Temple's inequality for Rydberg atoms with blockade on an open chain of four sites

The bonds ⟨ij⟩ are 1–2, 2–3, 3–4. Each atom is 0 or 1 (excited, at energy δ), and bonded atoms are never both excited. Each allowed flip has amplitude −g. Enclose the lowest eigenvalue E₀ for
  (a) g = 2 on sites 1, 4 and 3 elsewhere; δ = 0 on sites 1, 4 and −2 elsewhere
  (b) g = 1; δ = 2
  (c) g = 1; δ = −6

Bounds on energies and overlaps are rounded outwards (lower ones down, upper ones up). Percentages come from the rounded numbers as printed.

(a) No off-diagonal element is positive, so by Perron–Frobenius some ground state is nonnegative and has every symmetry. Up to the site permutation (1 4)(2 3), the amplitudes (with their weights) are ψ₁ on 0000 (1), ψ₂ on 1000 (2), ψ₃ on 0100 (2), ψ₄ on 1010 (2), ψ₅ on 1001 (1). The weight w counts the configurations that share an amplitude. H is symmetric for the squared norm Σ wψ², and ⟨H⟩ = Σ wψ(Hψ)/Σ wψ². On the amplitudes, H acts as
  (Hψ)₁ = −4ψ₂ − 6ψ₃
  (Hψ)₂ = −2ψ₁ − 3ψ₄ − 2ψ₅
  (Hψ)₃ = −3ψ₁ − 2ψ₃ − 2ψ₄
  (Hψ)₄ = −3ψ₂ − 2ψ₃ − 2ψ₄
  (Hψ)₅ = −4ψ₂

Delete row and column 1. What is left maps (4, 3, 5, 3) to (−21, −16, −28, −16), so none of its levels is below the smallest entry-by-entry ratio of the second vector to the first (Barta). By interlacing, the second level of these equations is at least β = −28/5. Then ⟨(H − E₀)(H − β)⟩ ≥ 0 gives E₀ ≥ ⟨H⟩ − σ²/(β − ⟨H⟩), for a state of variance σ² with ⟨H⟩ < β (Temple), while E₀ ≤ ⟨H⟩.

ψ = (3, 2, 2, 2, 1) has Hψ = (−20, −14, −17, −14, −8), and
  ⟨ψ|ψ⟩ = 9 + 8 + 8 + 8 + 1 = 34
  ⟨ψ|Hψ⟩ = −60 − 56 − 68 − 56 − 8 = −248
  ⟨Hψ|Hψ⟩ = 400 + 392 + 578 + 392 + 64 = 1826
So ⟨H⟩ = −248/34 = −124/17 ≤ −7.2941 and σ² = 1826/34 − (248/34)² ≈ 0.5017. In terms of the three sums, Temple's bound is (β⟨ψ|Hψ⟩ − ⟨Hψ|Hψ⟩)/(β⟨ψ|ψ⟩ − ⟨ψ|Hψ⟩), so E₀ ≥ [−(28/5)·(−248) − 1826]/[−(28/5)·34 + 248] = −1093/144 ≥ −7.5903.

ψ = (14, 9, 11, 9, 5) has Hψ = (−102, −65, −82, −67, −36), and
  ⟨ψ|ψ⟩ = 196 + 162 + 242 + 162 + 25 = 787
  ⟨ψ|Hψ⟩ = −1428 − 1170 − 1804 − 1206 − 180 = −5788
  ⟨Hψ|Hψ⟩ = 10404 + 8450 + 13448 + 8978 + 1296 = 42576
So ⟨H⟩ = −5788/787 ≤ −7.3545 and σ² = 42576/787 − (5788/787)² ≈ 0.0103. Then E₀ ≥ [−(28/5)·(−5788) − 42576]/[−(28/5)·787 + 5788] = −6352/863 ≥ −7.3604. This state's squared overlap with the ground state is at least (β − ⟨H⟩)/(β − E₀) (Eckart), and so by the lower bound at least 0.996.

Hence −7.3604 ≤ E₀ ≤ −7.3545, a gap of 0.11% of the trial energy's depth below the best unsymmetrized configuration (at −2). Numerically (uncertified) E₀ ≈ −7.35620, so the lower bound has 71% of the slack.

(b) Now
  (Hψ)₁ = −2ψ₂ − 2ψ₃
  (Hψ)₂ = −ψ₁ + 2ψ₂ − ψ₄ − ψ₅
  (Hψ)₃ = −ψ₁ + 2ψ₃ − ψ₄
  (Hψ)₄ = −ψ₂ − ψ₃ + 4ψ₄
  (Hψ)₅ = −2ψ₂ + 4ψ₅

Delete row and column 1. What is left maps (4, 2, 2, 3) to (3, 2, 2, 4), so β = 3/4.

ψ = (3, 1, 1, 0, 0) has Hψ = (−4, −1, −1, −2, −2), and
  ⟨ψ|ψ⟩ = 9 + 2 + 2 = 13
  ⟨ψ|Hψ⟩ = −12 − 2 − 2 = −16
  ⟨Hψ|Hψ⟩ = 16 + 2 + 2 + 8 + 4 = 32
So ⟨H⟩ = −16/13 ≤ −1.2307 and σ² = 32/13 − (16/13)² ≈ 0.9467. Then E₀ ≥ [(3/4)·(−16) − 32]/[(3/4)·13 + 16] = −176/103 ≥ −1.7088.

ψ = (16, 6, 5, 2, 2) has Hψ = (−22, −8, −8, −3, −4), and
  ⟨ψ|ψ⟩ = 256 + 72 + 50 + 8 + 4 = 390
  ⟨ψ|Hψ⟩ = −352 − 96 − 80 − 12 − 8 = −548
  ⟨Hψ|Hψ⟩ = 484 + 128 + 128 + 18 + 16 = 774
So ⟨H⟩ = −548/390 = −274/195 ≤ −1.4051 and σ² = 774/390 − (548/390)² ≈ 0.0102. Then E₀ ≥ [(3/4)·(−548) − 774]/[(3/4)·390 + 548] = −2370/1681 ≥ −1.4099. This state's squared overlap with the ground state is at least 0.997.

Hence −1.4099 ≤ E₀ ≤ −1.4051, a gap of 0.34% of the trial energy's depth below the best unsymmetrized configuration (at 0). Numerically E₀ ≈ −1.40744, so the lower bound has 51% of the slack.

(c) Now
  (Hψ)₁ = −2ψ₂ − 2ψ₃
  (Hψ)₂ = −ψ₁ − 6ψ₂ − ψ₄ − ψ₅
  (Hψ)₃ = −ψ₁ − 6ψ₃ − ψ₄
  (Hψ)₄ = −ψ₂ − ψ₃ − 12ψ₄
  (Hψ)₅ = −2ψ₂ − 12ψ₅

Delete row and column 2. What is left maps (1, 1, 5, 1) to (−2, −12, −61, −12), so β = −61/5.

ψ = (0, 1, 0, 3, 4) has Hψ = (−2, −13, −3, −37, −50), and
  ⟨ψ|ψ⟩ = 2 + 18 + 16 = 36
  ⟨ψ|Hψ⟩ = −26 − 222 − 200 = −448
  ⟨Hψ|Hψ⟩ = 4 + 338 + 18 + 2738 + 2500 = 5598
So ⟨H⟩ = −448/36 = −112/9 ≤ −12.4444 and σ² = 5598/36 − (448/36)² ≈ 0.6358. Then E₀ ≥ [−(61/5)·(−448) − 5598]/[−(61/5)·36 + 448] = −331/22 ≥ −15.0455.

ψ = (1, 4, 2, 11, 15) has Hψ = (−12, −51, −24, −138, −188), and
  ⟨ψ|ψ⟩ = 1 + 32 + 8 + 242 + 225 = 508
  ⟨ψ|Hψ⟩ = −12 − 408 − 96 − 3036 − 2820 = −6372
  ⟨Hψ|Hψ⟩ = 144 + 5202 + 1152 + 38088 + 35344 = 79930
So ⟨H⟩ = −6372/508 = −1593/127 ≤ −12.5433 and σ² = 79930/508 − (6372/508)² ≈ 0.0080. Then E₀ ≥ [−(61/5)·(−6372) − 79930]/[−(61/5)·508 + 6372] = −5479/436 ≥ −12.5666. This state's squared overlap with the ground state is at least 0.936.

Hence −12.5666 ≤ E₀ ≤ −12.5433, a gap of 4.3% of the trial energy's depth below the best unsymmetrized configuration (at −12). Numerically E₀ ≈ −12.5445, so the lower bound has 95% of the slack.